Lower bounds from spin-reflection positivity for a seven-site cluster with 14 bonds in the attractive Hubbard model

The seven sites have one orbital each, and the 14 bonds are 1–2–…–7, 1–7, 2–6, 2–7, 3–5, 3–6, 4–6, 4–7 and 5–7. The Hamiltonian is H = −t Σ hᵢⱼ + U Σ nᵢ↑nᵢ↓, where hᵢⱼ = Σσ (c†ᵢσ cⱼσ + h.c.) hops along a bond. Here t = 1 and U = −1, so energies are in units of t.

E(N) is the lowest energy of this finite lattice model with N electrons. We certify E(4) and its even neighbours.

Bounds are rounded outwards (lower ones down, upper ones up), unless marked ≈. Differences and percentages come from the printed numbers, and errors marked < are rounded up.

Every multiplet of 4 electrons has a state with two of each spin. Its amplitudes form a 21×21 matrix W, indexed by the up and down occupations a and b. H acts as L(W) = TW + WT + D∘W, where T is the one-body operator for two spinless fermions, ∘ multiplies entries and D(a, b) = −a·b. So D is minus a Gram matrix.

Replacing a Hermitian W by |W| can't raise that term and changes no other, so some lowest state has W₀ ⪰ 0 (Lieb). If W ≻ 0 and L(W) ⪰ eW, then E(4) tr(W₀W) = tr(W₀L(W)) ≥ e tr(W₀W). This matrix form of Barta's bound needs only 21×21 factorizations for 441 amplitudes. The one-electron levels are −4.201, −1.200, −0.147, 0.780, 1, 1.584 and 2.185. W = 1 has L(W) = 2T − 2, so the lowest two give e ≈ 2×(−5.401) − 2 = −12.802. The best determinant found gives −11.41892 and a converged Lanczos vector −11.48029. Errors below are measured from the latter, as shares of the correlation energy between the two, 0.06137.

The matrix exp(−βT) is a number-projected BCS state, and multiplying its entries by exp(−gD), a Gutzwiller factor, keeps it positive. With tr W² = 1 and δ = 10⁻⁷ added to the diagonal, the largest e and the Rayleigh quotient bracket E(4) (a dash is below −100):

β | g = 0 | g = 0.05 | g = 0.1 | g = 0.2 | g = 0.3
0.3 | [−11.91, −8.9] | [−11.93, −8.7] | [−11.95, −8.5] | [−12.00, −8.1] | [−12.04, −7.7]
0.5 | [−11.70, −10.3] | [−11.72, −10.2] | [−11.74, −10.1] | [−11.79, −9.9] | [−11.83, −9.6]
0.7 | [−20.3, −10.94] | [−11.63, −10.89] | [−11.63, −10.83] | [−11.68, −10.67] | [−11.73, −10.4]
1.5 | [–, −11.394] | [−24, −11.414] | [−13.0, −11.420] | [−11.543, −11.386] | [−11.59, −11.28]
3 | [–, −11.420] | [−36, −11.451] | [−20.1, −11.468] | [−18.3, −11.458] | [−19.4, −11.386]
10 | [–, −11.412] | [–, −11.444] | [–, −11.463] | [–, −11.456] | [–, −11.387]

The best lower bound here, at β = 1.5 and g = 0.2, errs by 102%, and the best upper bound, at β = 3 and g = 0.1, by 20%. The latter state's own lower bound is worse than that of W = 1. Lanczos vectors grown from W = 1 needn't be positive, so δ is tuned for their lower bounds.

steps | least eigenvalue of W | δ | E(4) ≥ | error | E(4) ≤ | error
4 | −0.04 | 0.1 | −11.67 | 309% | −10.864 | >1000%
8 | −0.005 | 0.03 | −11.534 | 88% | −11.4745 | 9.4%
12 | 2×10⁻⁴ | 0.003 | −11.4890 | 14% | −11.48025 | 0.065%
16 | 2×10⁻⁴ | 0.001 | −11.4822 | 3.1% | −11.48029 | <0.02%

After 41 Lanczos steps, W's eigenvalues begin 0.994, 0.087, 0.045, 0.040 and 0.033. With δ = 10⁻⁷ it proves −11.48030 ≤ E(4) ≤ −11.48029, in 0.01 s. Other sectors go the same way.

N | size of W | free electrons | E(N) ≥ | E(N) ≤ | E(N) − E(N − 2)
2 | 7 | −8.402 | −8.5795 | −8.5794 | –
4 | 21 | −10.802 | −11.4803 | −11.4802 | [−2.9009, −2.9007]
6 | 35 | −11.096 | −12.5750 | −12.5749 | [−1.0948, −1.0946]
8 | 35 | −9.536 | −12.0906 | −12.0905 | [0.4843, 0.4845]

So at N = 4 the next pair costs 1.8059 to 1.8063 more than the last, against 2.106 for free electrons.